Temple's inequality for a lattice exciton on a star with three arms

The bonds ⟨ij⟩ are 1–2, 1–3, 1–4. An electron hops with amplitude −t and a hole with −t′. They have energy U on the same site and V on bonded sites. Enclose the lowest eigenvalue E₀ for
  (a) t = 1; t′ = 3; U = −4; V = 0
  (b) t = 1; t′ = 3; U = −2; V = −1
  (c) t = 2; t′ = 3; U = −12; V = 0

Bounds on energies and overlaps are rounded outwards (lower ones down, upper ones up). Percentages come from the rounded numbers as printed.

(a) Let ψ depend on the particles' sites, in the order named. No off-diagonal element is positive, so by Perron–Frobenius some ground state is nonnegative and has every symmetry. Up to the site permutations (2 3 4) and (2 3), the amplitudes (with their weights) are ψ₁ on [1,1] (1), ψ₂ on [1,2] (3), ψ₃ on [2,1] (3), ψ₄ on [2,2] (3), ψ₅ on [2,3] (6). The weight w counts the configurations that share an amplitude. H is symmetric for the squared norm Σ wψ², and ⟨H⟩ = Σ wψ(Hψ)/Σ wψ². On the amplitudes, H acts as
  (Hψ)₁ = −4ψ₁ − 9ψ₂ − 3ψ₃
  (Hψ)₂ = −3ψ₁ − ψ₄ − 2ψ₅
  (Hψ)₃ = −ψ₁ − 3ψ₄ − 6ψ₅
  (Hψ)₄ = −ψ₂ − 3ψ₃ − 4ψ₄
  (Hψ)₅ = −ψ₂ − 3ψ₃

Delete row and column 2. What is left maps (2, 2, 2, 1) to (−14, −14, −14, −6), so none of its levels is below the smallest entry-by-entry ratio of the second vector to the first (Barta). By interlacing, the second level of these equations is at least β = −7. Then ⟨(H − E₀)(H − β)⟩ ≥ 0 gives E₀ ≥ ⟨H⟩ − σ²/(β − ⟨H⟩), for a state of variance σ² with ⟨H⟩ < β (Temple), while E₀ ≤ ⟨H⟩.

ψ = (4, 2, 1, 1, 1) has Hψ = (−37, −15, −13, −9, −5), and
  ⟨ψ|ψ⟩ = 16 + 12 + 3 + 3 + 6 = 40
  ⟨ψ|Hψ⟩ = −148 − 90 − 39 − 27 − 30 = −334
  ⟨Hψ|Hψ⟩ = 1369 + 675 + 507 + 243 + 150 = 2944
So ⟨H⟩ = −334/40 = −8.35 and σ² = 2944/40 − (334/40)² = 3.8775. In terms of the three sums, Temple's bound is (β⟨ψ|Hψ⟩ − ⟨Hψ|Hψ⟩)/(β⟨ψ|ψ⟩ − ⟨ψ|Hψ⟩), so E₀ ≥ [−7·(−334) − 2944]/[−7·40 + 334] = −101/9 ≥ −11.2223.

ψ = (12, 5, 4, 4, 2) has Hψ = (−105, −44, −36, −33, −17), and
  ⟨ψ|ψ⟩ = 144 + 75 + 48 + 48 + 24 = 339
  ⟨ψ|Hψ⟩ = −1260 − 660 − 432 − 396 − 204 = −2952
  ⟨Hψ|Hψ⟩ = 11025 + 5808 + 3888 + 3267 + 1734 = 25722
So ⟨H⟩ = −2952/339 = −984/113 ≤ −8.7079 and σ² = 25722/339 − (2952/339)² ≈ 0.0475. Then E₀ ≥ [−7·(−2952) − 25722]/[−7·339 + 2952] = −1686/193 ≥ −8.7358. This state's squared overlap with the ground state is at least (β − ⟨H⟩)/(β − E₀) (Eckart), and so by the lower bound at least 0.983.

Hence −8.7358 ≤ E₀ ≤ −8.7079, a gap of 0.59% of the trial energy's depth below the best unsymmetrized configuration (at −4). Numerically (uncertified) E₀ ≈ −8.7151, so the lower bound has 74% of the slack.

(b) Now
  (Hψ)₁ = −2ψ₁ − 9ψ₂ − 3ψ₃
  (Hψ)₂ = −3ψ₁ − ψ₂ − ψ₄ − 2ψ₅
  (Hψ)₃ = −ψ₁ − ψ₃ − 3ψ₄ − 6ψ₅
  (Hψ)₄ = −ψ₂ − 3ψ₃ − 2ψ₄
  (Hψ)₅ = −ψ₂ − 3ψ₃

Delete row and column 2. What is left maps (3, 4, 3, 2) to (−18, −28, −18, −12), so β = −7.

ψ = (4, 2, 2, 1, 1) has Hψ = (−32, −17, −15, −10, −8), and
  ⟨ψ|ψ⟩ = 16 + 12 + 12 + 3 + 6 = 49
  ⟨ψ|Hψ⟩ = −128 − 102 − 90 − 30 − 48 = −398
  ⟨Hψ|Hψ⟩ = 1024 + 867 + 675 + 300 + 384 = 3250
So ⟨H⟩ = −398/49 ≤ −8.1224 and σ² = 3250/49 − (398/49)² ≈ 0.3524. Then E₀ ≥ [−7·(−398) − 3250]/[−7·49 + 398] = −464/55 ≥ −8.4364.

ψ = (13, 7, 6, 4, 3) has Hψ = (−107, −56, −49, −33, −25), and
  ⟨ψ|ψ⟩ = 169 + 147 + 108 + 48 + 54 = 526
  ⟨ψ|Hψ⟩ = −1391 − 1176 − 882 − 396 − 450 = −4295
  ⟨Hψ|Hψ⟩ = 11449 + 9408 + 7203 + 3267 + 3750 = 35077
So ⟨H⟩ = −4295/526 ≤ −8.1653 and σ² = 35077/526 − (4295/526)² ≈ 0.0126. Then E₀ ≥ [−7·(−4295) − 35077]/[−7·526 + 4295] = −5012/613 ≥ −8.1762. This state's squared overlap with the ground state is at least 0.990.

Hence −8.1762 ≤ E₀ ≤ −8.1653, a gap of 0.18% of the trial energy's depth below the best unsymmetrized configuration (at −2). Numerically E₀ ≈ −8.1669, so the lower bound has 85% of the slack.

(c) Now
  (Hψ)₁ = −12ψ₁ − 9ψ₂ − 6ψ₃
  (Hψ)₂ = −3ψ₁ − 2ψ₄ − 4ψ₅
  (Hψ)₃ = −2ψ₁ − 3ψ₄ − 6ψ₅
  (Hψ)₄ = −2ψ₂ − 3ψ₃ − 12ψ₄
  (Hψ)₅ = −2ψ₂ − 3ψ₃

Delete row and column 1. What is left maps (1, 2, 4, 1) to (−12, −18, −56, −8), so β = −14.

ψ = (4, 1, 1, 1, 0) has Hψ = (−63, −14, −11, −17, −5), and
  ⟨ψ|ψ⟩ = 16 + 3 + 3 + 3 = 25
  ⟨ψ|Hψ⟩ = −252 − 42 − 33 − 51 = −378
  ⟨Hψ|Hψ⟩ = 3969 + 588 + 363 + 867 + 150 = 5937
So ⟨H⟩ = −378/25 = −15.12 and σ² = 5937/25 − (378/25)² = 8.8656. Then E₀ ≥ [−14·(−378) − 5937]/[−14·25 + 378] = −645/28 ≥ −23.0358.

ψ = (15, 4, 3, 5, 1) has Hψ = (−234, −59, −51, −77, −17), and
  ⟨ψ|ψ⟩ = 225 + 48 + 27 + 75 + 6 = 381
  ⟨ψ|Hψ⟩ = −3510 − 708 − 459 − 1155 − 102 = −5934
  ⟨Hψ|Hψ⟩ = 54756 + 10443 + 7803 + 17787 + 1734 = 92523
So ⟨H⟩ = −5934/381 = −1978/127 ≤ −15.5748 and σ² = 92523/381 − (5934/381)² ≈ 0.2680. Then E₀ ≥ [−14·(−5934) − 92523]/[−14·381 + 5934] = −15.745. This state's squared overlap with the ground state is at least 0.902.

Hence −15.745 ≤ E₀ ≤ −15.5748, a gap of 4.8% of the trial energy's depth below the best unsymmetrized configuration (at −12). Numerically E₀ ≈ −15.5936, so the lower bound has 89% of the slack.